15 particles with the screened vortex repulsion K₀(2r) in a periodic 2D cell

15 identical classical particles lie in a periodic cell of area 15, which is a 1 : √3 rectangle. They and their images interact by v(r) = K₀(2r). Enclose e₀, the least value of the energy per particle e.

Bounds, including those on the frustration, are rounded outwards (lower ones down, upper ones up). Gaps come from the printed bounds.

The edges are 2.943, 5.097, and the wave exp(2πik·x) with indices (n₁ n₂) has k² = q/25.981, where q = 3n₁² + n₂². Take Ewald's split v = s + w with s = ∫ exp(−τr²) exp(−1/τ) dτ/(2τ) over τ > π, and let a hat denote the Fourier transform. Then e = b + ½ Σ s(r) + ½ Σ m ŵ(k). The first sum is over a particle's partners and images, averaged over particles, and the second over k ≠ 0, with m = |Σ exp(2πik·x)|²/225. The constant is b = [ŵ(0) − w(0)]/2 = 0.355735. Both sums are nonnegative, so e₀ ≥ 0.3557.

A Bravais lattice fits if its reciprocal basis has integer indices with determinant ±15. The best found are:
basis | q | first three r (partners) | ½ Σ s | ½ Σ m ŵ | e, at most
(3 0) (1 5) | 27, 28 | 1.019 (2), 1.038 (2), 1.193 (2) | 0.007503 | 0.008073 | 0.37132
(0 5) (3 2) | 25, 31 | 0.981 (2), 1.092 (2), 1.177 (2) | 0.00780 | 0.00841 | 0.37195
(0 5) (3 1) | 25, 28 | 0.981 (2), 1.038 (2), 1.287 (2) | 0.00834 | 0.00901 | 0.37309
(0 5) (3 0) | 25, 27 | 0.981 (2), 1.019 (2), 1.415 (4) | 0.00868 | 0.00938 | 0.37380
None of 304 numerical descents beats the first.

Following Delsarte and Yudin, move a function g(x) = Σ g_k cos(2πk·x)/15 from the first sum to the second. Both stay nonnegative if g lies below s summed over images and g_k ≥ −ŵ(k), and the bound rises by [g₀ − g(0)]/2. Linear programs find g, and Taylor bounds on boxes prove the inequality. Gaps are relative to the 0.0156 between b and the upper bound. Unused waves have g_k = 0, so their ½ Σ m ŵ is dropped, which is listed for the best trial on the same scale. The relaxed (dual) optimum can give an unused wave an impossible m ≤ −0.002, and the first with k² < 5.5 is named.
q up to | waves | lower bound | gap | dropped | violated | seconds
7 | 14 | 0.3577 | 87% | 52% | m(0 3) = −0.63 | 0.2
16 | 32 | 0.36198 | 60% | 52% | m(1 4) = −0.23 | 0.2
28 | 56 | 0.36654 | 31% | 5.6% | m(3 4) = −0.051 | 0.3
57 | 106 | 0.37032 | 6.4% | under 0.1% | m(3 6) = −0.26 | 0.4
84 | 160 | 0.37050 | 5.3% | under 0.1% | m(2 9) = −0.11 | 0.5
129 | 238 | 0.37051 | 5.2% | under 0.1% | m(5 8) = −0.076 | 1.0
So 0.37051 ≤ e₀ ≤ 0.37132.

Some waves of the best certificate, with m averaged over those related by symmetry (uncertified; 0 means zero within the solvers' tolerance):
indices | number | q | k | ŵ | ŵ + g_k | m, relaxed | m, trial
(0 1) | 2 | 1 | 0.196 | 0.734 | 0.752 | 0 | 0
(1 0) | 2 | 3 | 0.340 | 0.372 | 0.382 | 0 | 0
(0 2) | 2 | 4 | 0.392 | 0.280 | 0.286 | 0 | 0
(1 3) | 4 | 12 | 0.680 | 0.0482 | 0.0421 | 0 | 0
(2 1) | 4 | 13 | 0.707 | 0.0399 | 0.0335 | 0 | 0
(0 4) | 2 | 16 | 0.785 | 0.0233 | 0.0155 | 0 | 0
(2 2) | 4 | 16 | 0.785 | 0.0233 | 0.0158 | 0 | 0
(1 4) | 4 | 19 | 0.855 | 0.0140 | 0.00757 | 0 | 0
(2 3) | 4 | 21 | 0.899 | 0.0100 | 0.00360 | 0 | 0
(0 5) | 2 | 25 | 0.981 | 0.00530 | 0.00012 | 0 | 0
(3 0) | 2 | 27 | 1.019 | 0.00388 | 0 | 0.16 | 1
(1 5) | 4 | 28 | 1.038 | 0.00332 | 0 | 0.34 | 0.50
(2 4) | 4 | 28 | 1.038 | 0.00332 | 0 | 0.26 | 0
(3 1) | 4 | 28 | 1.038 | 0.00332 | 0 | 0.19 | 0
(3 2) | 4 | 31 | 1.092 | 0.00211 | 0 | 0.26 | 0
(0 6) | 2 | 36 | 1.177 | 0.00100 | 0 | 0.24 | 0
(3 3) | 4 | 36 | 1.177 | 0.00100 | 0 | 0.048 | 0
(2 5) | 4 | 37 | 1.193 | 0.000865 | 0 | 0.24 | 0.50
(1 6) | 4 | 39 | 1.225 | 0.000647 | 4.5×10⁻⁵ | 0 | 0
(3 4) | 4 | 43 | 1.286 | 0.000364 | 0.00019 | 0 | 0
Over all waves, and from unrounded values, the trial's ½ Σ (ŵ + g_k) m is 1% of the gap, and its pairs' s − g is the rest.

The infinite triangular crystal has e = 0.36994. This cell provably frustrates it, by between 0.00057 and 0.0014 per particle.